Random isotopes in a harmonic rectangular lattice: the zero-point energy

Atoms of mass 1 on the infinite rectangular lattice have one displacement x each. A site has 2 horizontal bonds and 2 vertical bonds. A bond costs ½K(x_i − x_j)², with K = 1 (horizontal) and 2 (vertical), and each site has a tether 2x². Independently, with probability 1/4, each atom has its mass multiplied by 9.
Bound the quantum ground-state energy per atom, e, with ħ = 1.

Bounds and ranges, including those in percent, are rounded outwards (lower ends down, upper ends up). Gaps and other percentages come from the printed bounds.

Let ξ = 1 or 1/9 be the factor on an atom's inverse mass, so that ξ_k = ⟨ξᵏ⟩ = 7/9, 61/81, 547/729, 4921/6561, 44287/59049. With D the force-constant matrix in mass-weighted coordinates, e = ½ tr √D per atom. This is 1.559957 to 1.559958 if every ξ = 1, and 0.519985 to 0.519986 if every ξ = 1/9. It is jointly concave in the ξ's and, as a trace norm, jointly convex in their square roots. By Jensen's inequality, the uniform crystal with ξ = 7/9 gives e ≤ 1.3758, and that with ξ = 25/36 = ⟨√ξ⟩² gives e ≥ 1.2999. The latter is also the energy of two pure domains, up to rounding.

At most μ₀ = 1 mode per atom can have ω > 0. The moments μ_k = tr Dᵏ per atom are sums over closed walks on the atoms. Staying has the weight 10/m, and stepping along a bond −K/m. Using one atom j times brings a factor ξ_j:
μ₁ = 10ξ₁ = 70/9
μ₂ = 100ξ₂ + 10ξ₁² = 6590/81
μ₃ = 1000ξ₃ + 300ξ₁ξ₂ = 675100/729
μ₄ = 10000ξ₄ + 4000ξ₁ξ₃ + 2034ξ₂² + 132ξ₁²ξ₂ + 32ξ₁⁴ = 72565894/6561
μ₅ = 100000ξ₅ + 50000ξ₁ξ₄ + 51700ξ₂ξ₃ + 3300ξ₁²ξ₃ + 3300ξ₁ξ₂² + 1600ξ₁³ξ₂ ≈ 136903.3

Now 2e sums ω over the modes, and μ_k sums ω²ᵏ. By Hölder's inequality, e ≤ ½√(μ₀μ₁) ≤ 1.3945 and e ≥ ½√(μ₁³/μ₂) ≥ 1.2024. Polynomials that are nonnegative for ω ≥ 0 and have no odd power beyond ω, summed over the modes, do better:
(ω − 1.5)²(ω − 3.5)²(ω² + 10ω + 30.25) = ω⁶ − 34.25ω⁴ + 576.4375ω² − 1312.5ω + 833.765625 ≥ 0, so 2625e ≤ 833.765625μ₀ + 576.4375μ₁ − 34.25μ₂ + μ₃, or e ≤ 1.3169.
ω(ω − 3)⁴(ω³ + 12ω² + 52.2ω + 86.4) = ω⁸ − 37.8ω⁶ + 567ω⁴ − 5103ω² + 6998.4ω ≥ 0, so 13996.8e ≥ 5103μ₁ − 567μ₂ + 37.8μ₃ − μ₄, or e ≥ 1.2506.

Such polynomials with n double roots need the moments up to μ_2n, and the best roots are Gauss nodes. The moments are exact, from an expansion in the fluctuations of ξ with the listed number of terms.
n | μ_2n/μ_(2n−1) | terms | e ≥ | e ≤ | gap/upper bound | seconds from n − 1 to n
2 | 11.9 | 366 | 1.2575 | 1.3164 | 4.5% | 0.002
3 | 12.7 | 2034 | 1.2836 | 1.3031 | 1.5% | 0.005
4 | 13.3 | 10390 | 1.2979 | 1.3017 | 0.29% | 0.01
5 | 13.6 | 50298 | 1.30054 | 1.30146 | 0.071% | 0.07
6 | 13.9 | 238958 | 1.30093 | 1.30140 | 0.036% | 0.4
7 | 14.1 | 1110698 | 1.301125 | 1.301360 | 0.018% | 3
In all, 1.301125 ≤ e ≤ 1.301360.

The random mixture lies 0.08% to 0.11% above two pure domains, so zero-point motion strictly favours demixing. At other probabilities, with n = 6:
probability | μ₁ | μ₂ | e ≥ | e ≤ | excess over domains
0.1 | 82/9 | 39862/405 | 1.456502 | 1.456641 | 0.037% to 0.047%
0.5 | 50/9 | 1450/27 | 1.04091 | 1.04185 | 0.09% to 0.19%
0.75 | 10/3 | 730/27 | 0.78087 | 0.78138 | 0.11% to 0.18%
0.9 | 2 | 518/45 | 0.62414 | 0.62469 | 0.02% to 0.12%